A particle in a convex hexagon

The vertices are A(0, 0), B(1, 0), C(6, 1), D(6, 2), E(5, 3) and F(0, 3). Bound the lowest eigenvalue λ of the continuum −∇² with hard walls.

Bounds are rounded outwards (lower ones down, upper ones up), and mean energies are rounded up. Gaps and errors come from the printed bounds.

Each side has a linear function d that vanishes on it, and a point's distance from it is d/|∇d|.

side | function | length | value at (2, 3/2) | length/distance
AB | d₁ = y | 1 | 3/2 | 2/3
BC | d₂ = 5y + 1 − x | √26 | 13/2 | 4
CD | d₃ = 6 − x | 1 | 4 | 1/4
DE | d₄ = 8 − x − y | √2 | 9/2 | 4/9
EF | d₅ = 3 − y | 5 | 3/2 | 10/3
FA | d₆ = x | 3 | 2 | 3/2

The area is S = 15, the perimeter P = 16.513, and the last column adds up to Q = 10.194. As d₂ + 5d₅ + d₆ = 16, the inradius is R ≤ 16/(√26 + 5 + 1) ≤ 1.442. With j = 2.4048255… the first zero of J₀, the classical inequalities for convex regions give:

name | inequality | bound
Hersch | λ ≥ (π/2R)² | 1.186
Makai | λ ≥ (πP/4S)² | 0.7475
Faber–Krahn | λ ≥ πj²/S | 1.211
Pólya–Szegő | λ ≤ j²Q/2S | 1.966
Pólya | λ ≤ (πP/2S)² | 2.991

Next, |∇ψ|² = (∂yψ)² + (∂xψ)². The longest chords in these directions are 3×(0, 1) (between F and A) and 6×(1, 0) (between D and (0, 2)). On a chord t×v, the squared derivative along v costs at least π²/t², so λ ≥ π²(1/9 + 1/36) ≥ 1.370.

Barta's bound is the infimum of −∇²φ/φ for a positive φ. With φ = d₁^0.2 d₂^0.8 d₃^0.8 d₅ d₆ that ratio is

0.16/d₁² + 4.16/d₂² + 0.16/d₃² − 1.6/(d₁d₂) + 0.4/(d₁d₅) − 1.28/(d₂d₃) + 8/(d₂d₅) + 1.6/(d₂d₆) + 1.6/(d₃d₆).

Exact Bernstein coefficients on 19 triangles show it to be at least 1.27. At (1.9, 1.7), where d = (1.7, 7.6, 4.1, 4.4, 1.3, 1.9), it is 1.279. This bound is at least as good as Faber–Krahn's.

Crouzeix–Raviart elements prove λ₂ ≥ 2.70, so Temple's bound is mean − variance/(2.70 − mean). The trial states are d₁d₂d₃d₄d₅d₆ times a polynomial. The mean energy and variance below belong to the polynomial that is best for Temple, and Rayleigh's upper bound has its own.

degree | terms | mean | variance | Temple | Rayleigh | gap/Rayleigh | time
0 | 1 | 1.953 | 1.53 | no bound | 1.953 | – | 7 ms
1 | 3 | 1.7921 | 0.957 | 0.738 | 1.773 | 58% | 10 ms
2 | 6 | 1.800 | 0.916 | 0.782 | 1.755 | 55% | 10 ms
4 | 15 | 1.829 | 0.575 | 1.168 | 1.731 | 33% | 20 ms
6 | 28 | 1.8546 | 0.3861 | 1.397 | 1.726 | 19% | 30 ms
8 | 45 | 1.8602 | 0.301 | 1.501 | 1.7237 | 13% | 60 ms

Lehmann–Goerisch with 681 quintic finite-element functions gives 1.722274 ≤ λ ≤ 1.722278. Measured from the latter, Temple's error at degree 8 is about 160 times Rayleigh's. At B, with 168.7°, ψ grows as r^1.07, but these polynomials as r².